Consistent marginals for the spin-(1, 3/2) Ising bond-alternating chain with a field along z

Each cell n ∈ ℤ has spins aₙ and bₙ of lengths 1 and 3/2 (ħ = 1), and

H = Σₙ [aˣₙbˣₙ − bˣₙaˣₙ₊₁ − 2 (aᶻₙ + bᶻₙ)].

Bound the ground-state energy per cell, e, by requiring a cluster's density matrix to look translation invariant.

Gaps and percentages come from the printed, rounded numbers, unless stated otherwise.

On the consecutive sites a₁, b₁, a₂, b₂ (written a₁…b₂), sharing each term equally among its copies gives

K = (1/2) (aˣ₁bˣ₁ + aˣ₂bˣ₂) − bˣ₁aˣ₂ − aᶻ₁ − aᶻ₂ − bᶻ₁ − bᶻ₂,

whose translates add up to H. The sectors of K begin at −5.406 for even parity of the number of steps down from all spins up and −5.190 for odd. So e ≥ −5.406 (bounds are verified and rounded outwards). Averaged over translations, the true state has the same reduced density matrix (marginal) on a₁b₁ and a₂b₂, and minimizing ⟨K⟩ under that condition raises the bound to −5.278. To see what matters, each row below requires one more operator to have the same mean on all its copies in the cluster. Each was picked for its gain and simplicity, from up to 13 tried at that step.

operator | copies' means in the previous optimal density matrix | e ≥ | part of the full gain so far | lost if only this row is dropped (from unrounded values)
bᶻₙ | 1.22, 1.43 | −5.347 | 46% | 31%
aᶻₙ | 0.95, 0.78 | −5.283 | 96% | 51%
(bˣₙ)² | 1.024, 1.103 | −5.280 | 98% | 3%

The multipliers of these conditions add terms that cancel between translates. Rounded, they give the certificate

K′ = 0.5 aˣ₁bˣ₁ + 0.5 aˣ₂bˣ₂ − bˣ₁aˣ₂ − 0.25 aᶻ₁ − 1.75 aᶻ₂ − 1.75 bᶻ₁ − 0.25 bᶻ₂.

The multiplier of (bˣₙ)² rounds to zero. The sectors of K′ begin at −5.2863 for even parity and −5.205 for odd. So e ≥ −5.287. The last row's −5.280 uses the multipliers before rounding, and the full −5.278 uses all the conditions, in separate certificates.

Matrix-product states of bond dimension χ give e ≤ −5.236 (χ = 2) and −5.243 (χ = 4 to 32). The best product state found has −5.099, so the correlation energy is about 0.144. The table's three lower bounds impose no condition, equal means for the terms of H, and equal marginals. The gap from the third to −5.243 is given relative to the correlation energy.

best cluster tried of each length | states | no condition | terms of H | marginals | gap | time
b₁a₂b₂ | 48 | −5.332 | −5.332 | −5.332 | 62% | 0.04 s
a₁…b₂ | 144 | −5.406 | −5.283 | −5.278 | 24% | 0.1 s
b₁…b₃ | 576 | −5.309 | −5.266 | −5.262 | 13% | 5 s

Hence −5.262 ≤ e ≤ −5.243. The lower bound comes from the marginals on b₁…b₃, by a separate certificate that is not printed. On b₁…b₃, operators outside H close 17% of the gap left at −5.266.

uncertified mean | optimum on 4 spins | on 5 | trial state
aˣₙbˣₙ | −0.400 | −0.378 | −0.327
bˣₙaˣₙ₊₁ | 0.400 | 0.378 | 0.327
aᶻₙ | 0.873 | 0.878 | 0.900
bᶻₙ | 1.366 | 1.375 | 1.395
(bˣₙ)² | 1.038 | 1.022 | 0.985

The optimum has entropy under 0.01 bits on a₁…b₂ but 0.60 on a₁b₁, a drop that no translation-invariant state can have. On b₁…b₃ the drop is 0.61 bits.

With coefficient g on O = aᶻₙ + bᶻₙ, equal marginals within b₁…b₃ and freshly optimized trial states with χ ≤ 16 give:

g | e ≥ | e ≤ | product state | gap | ⟨O⟩ at the optimum | in the trial state
−0.5 | −3.135315 | −3.135314 | −3.134984 | 0.30% | 0.541 | 0.541
−1 | −3.54138 | −3.54108 | −3.53553 | 5.4% | 1.087 | 1.084
−2 | −5.262 | −5.243 | −5.099 | 13% | 2.253 | 2.295
−3 | −7.6407 | −7.6380 | −7.5000 | 2.0% | 2.440 | 2.444
−4 | −10.09962 | −10.09889 | −10.00000 | 0.74% | 2.472 | 2.473